Second-order bounds on the occupation of 9σ in MgCl⁺

MgCl⁺ has a bond of 2.12 Å, with z pointing from Mg to Cl. Ĥ is the Coulomb Hamiltonian of 8 electrons (20 more are frozen) in 9 orbitals: 7σ² 8σ² 3π⁴ of Hartree–Fock (RHF) in cc-pVTZ, and the span of their 5 most occupied MP2 natural virtuals. Its rounded integrals define a finite-basis problem, not the continuum one. Energies are in Eh, with totals counted from E(RHF) = −658.927 Eh. The Fock levels are 7σ −1.222 (88% on Cl), 8σ −0.665 (89% on Cl), 3π −0.621 (95% on Cl), 9σ 0.280, 4π 0.372 and 1δ 0.566. Percentages are uncertified weights of orbitals on atoms and, below, of vectors in excitations i → a of the RHF determinant (only the largest are listed).

ψ is the lowest of 1380 ¹A₁ states (in C₂v), and A is the occupation of 9σ, the number of electrons in that orbital. Operators are projected on these states. Enclose ⟨A⟩ in ψ with a width quadratic in the error of the trial states φ: configuration interaction with at most a given number of unpaired electrons, the seniority. A sharp floor under the second level may be used. Bounds are rounded outwards. Widths are taken from the printed bounds; other table entries, intermediate steps and diagnostics use unrounded values.

As exceptions, shares of the width and ratios quoted in the text come from the printed numbers. The bound s on the sine of φ's angle to ψ is rounded up.

The one-electron matrix of A has the rounded eigenvalues 0 (×8), 1. Filling the unrounded ones from either end with 4 pairs gives A₋ = 0 ≤ A ≤ A₊ = 2. The second ¹A₁ level (63% 8σ → 9σ), rounded down, is β = 0.504. A verified Cholesky factorization of Ĥ − β plus a rank-one term proves that only ψ lies below it (this step needs the whole matrix, and is not timed below). Let E and a be the means in φ, r = (Ĥ − E)φ, σ = ‖r‖ and f = (A − a)φ. By Temple and Eckart, the sine of φ's angle to ψ is at most s = σ/√(σ² + (β − E)²).

For x ⊥ φ, subtracting [Ĥ, |x⟩⟨φ| − |φ⟩⟨x|] from A leaves ⟨A⟩ unchanged since ψ is an eigenstate (the hypervirial theorem). In φ, the mean becomes a′ = a − 2⟨r, x⟩ and the spread ρ = ‖f − Kx‖, where K is Ĥ − E projected off φ. Splitting ψ along and across φ then puts ⟨A⟩ between a′ ∓ 2sρ + s²(A∓ − a′ ∓ 2σ‖x‖), and solving Kx ≈ f removes the term linear in s.

Seniority 4 has E = −0.1036 and σ = 0.04312, so s = 0.04312/√(0.04312² + 0.6076²) ≈ 0.0708. It has a = 0.0232, ‖f‖ = 0.1823 and ⟨r, f⟩ = 0. On f, K has mean 1.5944 and root mean square 1.6356, so the best multiple is x = (1.5944/1.6356²) f = 0.596 f, with ρ = 0.1823×√(1 − (1.5944/1.6356)²) ≈ 0.0407. With x minimizing ρ among m vectors f, Kf, …:
m | ms | ρ | ‖x‖ | a′ | 2sρ | lower | upper
0 | – | 0.182 | 0 | 0.0232 | 0.0258 | A₋ | 0.059
1 | 8 | 0.0407 | 0.109 | 0.0232 | 0.00576 | 0.017 | 0.039
2 | 21 | 0.0148 | 0.119 | 0.0237 | 0.00210 | 0.021 | 0.036
4 | 34 | 0.00295 | 0.122 | 0.0235 | 0.000418 | 0.022 | 0.034
8 | 53 | 0.000345 | 0.122 | 0.0235 | 4.88×10⁻⁵ | 0.023 | 0.034
16 | 82 | 7.31×10⁻⁷ | 0.122 | 0.0235 | 1.03×10⁻⁷ | 0.023 | 0.034

At m = 4 the bounds are 0.0235 − 0.000418 − 0.00501×(0.024 + 0.011) and 0.0235 + 0.000418 + 0.00501×(1.976 + 0.011). The two terms in ρ are then 7.0% of the width. The last x is 57% 8σ² → 9σ², 20% 8σ 3π → 9σ 4π and 7.8% 3π² → 9σ², and its largest contributions to a′ − a are 0.00010 (8σ 3π³ → 9σ 4π 1δ²), 8.0×10⁻⁵ (7σ 8σ 3π → 9σ 4π 1δ) and 7.5×10⁻⁵ (7σ 3π² → 9σ 1δ²).

Diagonalization gives 0.023677, from which these errors are counted. Each row uses the first m within 15% of its best width (before clipping to A's range), and the last column divides its width by 0.0237, the distance from RHF's 0 to the uncertified true 0.0237 (A₋ or A₊ marks a bound no better than that):
φ | dimension | σ | s | error of a | of the last a′ | width at m = 0 | m used | lower | upper | relative width
RHF | 1 | 0.450 | 0.667 | −0.024 | −0.024 | 0.89 | 0 | A₋ | 0.89 | 38
seniority 0 | 126 | 0.327 | 0.513 | −0.0099 | −0.014 | 0.71 | 2 | A₋ | 0.58 | 24
seniority 2 | 406 | 0.315 | 0.496 | −0.0075 | −0.013 | 0.68 | 2 | A₋ | 0.54 | 23
seniority 4 | 1006 | 0.0431 | 0.0708 | −0.00046 | −0.00016 | 0.059 | 4 | 0.022 | 0.034 | 0.51
seniority 6 | 1366 | 0.00370 | 0.00608 | −3.3×10⁻⁶ | −1.1×10⁻⁶ | 0.0046 | 8 | 0.023672 | 0.023753 | 0.0034

For RHF the commutator gains less than 15%. From seniority 0 to seniority 6, s falls 84-fold, the plain width 150-fold and the corrected one 7200-fold. The largest changes of occupation from RHF are 8σ −0.036, 3π −0.070, 9σ +0.024, 4π +0.048 and 1δ +0.038 (uncertified).

Changing Mg–Cl from 2.12 Å, with new orbitals, seniority 6 gives:
Mg–Cl | RHF | range | s | m | ρ | a′ | lower | upper
1.80 Å | 0 | [0, 2] | 0.0057 | 8 | 0.00010 | 0.020127 | 0.020125 | 0.020191
2.50 Å | 0 | [0, 2] | 0.011 | 16 | 5.7×10⁻⁶ | 0.03640 | 0.03639 | 0.03661
2.90 Å | 0 | [0, 2] | 0.022 | 16 | 7.2×10⁻⁵ | 0.08686 | 0.08681 | 0.08773
3.40 Å | 0 | [0, 2] | 0.043 | 16 | 0.00043 | 0.3045 | 0.3038 | 0.3077

So ⟨A⟩ rises at each step from 1.80 Å to 3.40 Å.